A two-dimensional donor with Rashba coupling, in a Zeeman field

In effective atomic units, H = ½p² + 3(σ_xp_y − σ_yp_x) − ½σ_z − 1/r, with Pauli matrices σ. Enclose E, the second level with J_z = L_z + σ_z/2 = 1/2, in the 2D continuum.

Bounds, including intermediate ones, are rounded outwards (lower ones down, upper ones up), and each ε up to which W ≥ 0 is proved is rounded down. Gaps and percentages come from the printed numbers.

Without the attraction, H₀ has the lowest band ½p² − √((3p_y)² + (3p_x)² + 0.5²). At its minimum the spin makes an angle with the field whose cosine is 1/18, and the energy is E₀ = −3²/2 − 0.5²/18 = −325/72.

Giving 0.09p² to the attraction puts its second level in this sector, n = 3/2, at −(2/9)/0.18. Then the band of H₀ − 0.09p² starts at −3²/1.64 − 0.82·0.5²/18 ≥ −5.4992. Together, E ≥ −6.7338.

To prove E ≥ ε, show that H − ε has at most one negative eigenvalue. For a share t of the kinetic energy, write H − ε = [t(p² + λ²)/2 − 1/r] + W. The bracket is diagonal in the Sturmians, which are Coulomb functions with the common exponent λ and ⟨1/r⟩ = 1. Its entries are tλn − 1, with n = radial nodes + |m| + ½, so only the first few are negative. If W ≥ 0, then W ≥ WP(PWP)⁻¹PW for any projector P (Aronszajn), and with P on a few Sturmians that leaves a finite matrix.

Now P takes all Sturmians with n ≤ N. The upper bound is Rayleigh–Ritz's in the same shells, with its own λ, and both are checked in interval arithmetic.
N | functions | λ | t | lower | upper | gap/binding | seconds, given λ
3/2 | 3 | 3.5 | 0.14 | −6.2 | −0.7 | 12 | 0.009
5/2 | 5 | 3.5 | 0.11 | −5.75 | −3.0 | 6.1 | 0.009
9/2 | 9 | 3.5 | 0.074 | −5.35 | −4.36 | 2.2 | 0.01
13/2 | 13 | 3 | 0.068 | −5.18 | −4.74 | 0.98 | 0.009
19/2 | 19 | 3 | 0.055 | −5.035 | −4.909 | 0.28 | 0.009
27/2 | 27 | 3 | 0.049 | −4.976 | −4.9542 | 0.049 | 0.01
39/2 | 39 | 3 | 0.048 | −4.96305 | −4.96204 | 0.0023 | 0.01
55/2 | 55 | 3 | 0.048 | −4.9624850 | −4.9624713 | 3.1e-5 | 0.01
79/2 | 79 | 3 | 0.048 | −4.962477858 | −4.962477840 | 4.0e-8 | 0.01
The binding energy obeys 0.448588951 ≤ E₀ − E ≤ 0.448588970, and relative gaps use its lower end. The earlier lower bound falls short of the best upper one by 395% (shared kinetic energy).

At N = 55/2 and λ = 3, a small t leaves more Sturmians with tλn < 1, and a large t makes W ≥ 0 fail sooner:
t | 1/(tλ) | W ≥ 0 is proved up to ε = | lower
0.005 | 66.7 | −4.5590 | none found
0.01 | 33.3 | −4.6043 | none found
0.03 | 11.1 | −4.7877 | −4.962509
0.048 | 6.94 | −4.9562 | −4.9624850
0.096 | 3.47 | −5.4225 | −5.423

The best Ritz function's moments (uncertified) are ⟨1/r⟩ ≈ 0.834, ⟨r⟩ ≈ 1.68, ⟨σ_xp_y − σ_yp_x⟩ ≈ −3.01 and ⟨σ_z⟩ ≈ 0.0679. The weights of abs(m) = 0 and 1 are 0.5339 and 0.4661.

Other levels, bounded the same way:
sector | level | lower | upper | level − E ≥ | ≤
J_z = −1/2 | 1 | −8.09515 | −8.09513 | −3.13268 | −3.13265
J_z = 3/2 | 1 | −5.79264 | −5.79263 | −0.83017 | −0.83015
J_z = −3/2 | 1 | −5.75855 | −5.75854 | −0.79608 | −0.79606
J_z = 1/2 | 1 | −8.30393 | −8.30392 | −3.34146 | −3.34144

Varying the Zeeman field:
Zeeman field | E₀ | binding at least | at most
0 | −4.5 | 0.44370 | 0.44371
0.25 | −1297/288 | 0.44583 | 0.44584
0.5 | −325/72 | 0.44858 | 0.44859
1 | −41/9 | 0.45611 | 0.45612
2 | −85/18 | 0.48022 | 0.48023